12 bosons with Coulomb and harmonic forces in 3D

In the 3D continuum (ħ = 1), 12 bosons have H = Σ pᵢ²/2 + Σ (−1/rᵢⱼ + 2rᵢⱼ²), with 66 pairs. Bound the lowest energy E at zero total momentum.

Final and intermediate bounds are rounded outwards (lower ones down, upper ones up), with their coefficients rounded in the safe direction. Gaps come from the printed numbers.

1. Hall and Post's identity. At zero total momentum Σ pᵢ² = Σ (pᵢ − pⱼ)²/12, so H is 1/6 of a sum over pairs of h = −∇² − 6/r + 12r².

2. A Coulomb envelope. Positive powers of r are convex in 1/r, so they lie above their tangents, and −∇² − g/r ≥ −g²/(2ℓ + 2)² at angular momentum ℓ.
Touching at r = 0.3, h ≥ −∇² + 3.24 − 6.648/r ≥ 3.24 − 6.648²/4 ≥ −7.81.
So E ≥ 11(−7.81) ≥ −86.0.

3. Local energies. If φu > 0 and Q = r(h − ε)(φu)/φ ≥ 0, then h ≥ ε at that angular momentum, by Barta's inequality. The polynomial u is the series solution of Q = 0, cut off and rounded down.
ε = −7.1, φ = exp(−3.2r − 0.86r²): Q = −ru″ − (2 − 6.4r − 3.44r²)u′ + (0.4 + 2.02r − 11.008r² + 9.0416r³)u.
Then u = 1 + 0.2r gives Q ≥ 3.38r − 9.92r² + 6.84r³ + 1.80r⁴ ≥ r(r − 0.59)²(8.96 + 1.80r), term by term.
ε = −6.21, φ = exp(−4r − 0.86r²): Q = −ru″ − (2 − 8r − 3.44r²)u′ + (2 − 4.63r − 13.76r² + 9.0416r³)u.
Then u = 1 + r + 0.895r² gives Q ≥ 1.16r² − 2.705r³ − 3.274r⁴ + 8.092r⁵ ≥ r²(r − 0.4949)²(4.7354 + 8.092r), term by term.
The first polynomial gives E ≥ 11(−7.1) = −78.1, and the last E ≥ 11(−6.21) ≥ −68.4.

4. A trial state. With all 12 in exp(−r²/2), the relative motion has the oscillator energy 33/2, half of it kinetic, and Σ⟨1/rᵢⱼ⟩ = 66·√(2/π) ≥ 52.660 and Σ⟨rᵢⱼ²⟩ = 66·3 = 198.

5. The upper bound. Stretching that state by t gives ⟨H⟩ ≤ 33/(4t²) − 52.66/t + 396t². At t = 0.25, E ≤ −53.8.

Result: −68.4 ≤ E ≤ −53.8. Relative to the trial state's kinetic energy, (33/4)/0.25² = 132, the gaps are 24.4% (Coulomb envelope), 18.4% (first polynomial) and 11.1% (last polynomial). The pair's numerical solution, which guided each ε, would give −67.3 (uncertified).

Second case. 12 bosons have H = Σ pᵢ²/2 + Σ (−1/rᵢⱼ + 8rᵢⱼ²), with 66 pairs.

1. Hall and Post's identity. At zero total momentum Σ pᵢ² = Σ (pᵢ − pⱼ)²/12, so H is 1/6 of a sum over pairs of h = −∇² − 6/r + 48r².

2. A Coulomb envelope.
Touching at r = 0.26, h ≥ −∇² + 9.7344 − 7.687296/r ≥ 9.7344 − 7.687296²/4 ≥ −5.04.
So E ≥ 11(−5.04) ≥ −55.5.

3. Local energies.
ε = −1.7, φ = exp(−3.2r − 1.7r²): Q = −ru″ − (2 − 6.4r − 6.8r²)u′ + (0.4 + 1.66r − 21.76r² + 36.44r³)u.
Then u = 1 + 0.2r gives Q ≥ 3.02r − 20.1r² + 32.0r³ + 7.28r⁴ ≥ r(r − 0.287)²(36.17 + 7.28r), term by term.
ε = −1.1, φ = exp(−4.8r − 1.7r²): Q = −ru″ − (2 − 9.6r − 6.8r²)u′ + (3.6 − 11.74r − 32.64r² + 36.44r³)u.
Then u = 1 + 1.8r + 2.0r² gives Q ≥ 0.02r + 4.06r² − 18.6r³ + 0.312r⁴ + 72.8r⁵ ≥ r²(r − 0.30)²(43.9 + 72.8r), term by term.
ε = −0.85, φ = exp(−5.7r − 1.7r²): Q = −ru″ − (2 − 11.4r − 6.8r²)u′ + (5.4 − 21.44r − 38.76r² + 36.44r³)u.
Then u = 1 + 2.7r + 3.98r² + 2.82r³ gives Q ≥ 0.04r + 0.108r² + 12.25r³ − 58.81r⁴ + 35.72r⁵ + 102.7r⁶ ≥ r³(r − 0.34)²(105 + 102.7r), term by term.
ε = −0.66, φ = exp(−4.8r − 2.7r²): Q = −ru″ − (2 − 9.6r − 10.8r²)u′ + (3.6 − 6.18r − 51.84r² + 18.84r³)u.
Then u = 1 + 1.8r + 2.93r² + 1.94r³ + 1.67r⁴ gives Q ≥ 0.1646r³ + 3.027r⁴ + 16.45r⁵ − 50.03r⁶ + 31.46r⁷ ≥ r⁴(r − 0.86)²(4.08 + 31.46r), term by term.
The first polynomial gives E ≥ 11(−1.7) = −18.7, and the last E ≥ 11(−0.66) ≥ −7.3.

4. A trial state. As in the last case.

5. The upper bound. Stretching that state by t gives ⟨H⟩ ≤ 33/(4t²) − 52.66/t + 1584t². At t = 0.206, E ≤ 6.0.

Result: −7.3 ≤ E ≤ 6.0. Relative to the trial state's kinetic energy, (33/4)/0.206² ≈ 194, the gaps are 31.7% (Coulomb envelope), 12.7% (first polynomial) and 6.9% (last polynomial). The pair's numerical solution would give −6.5 (uncertified).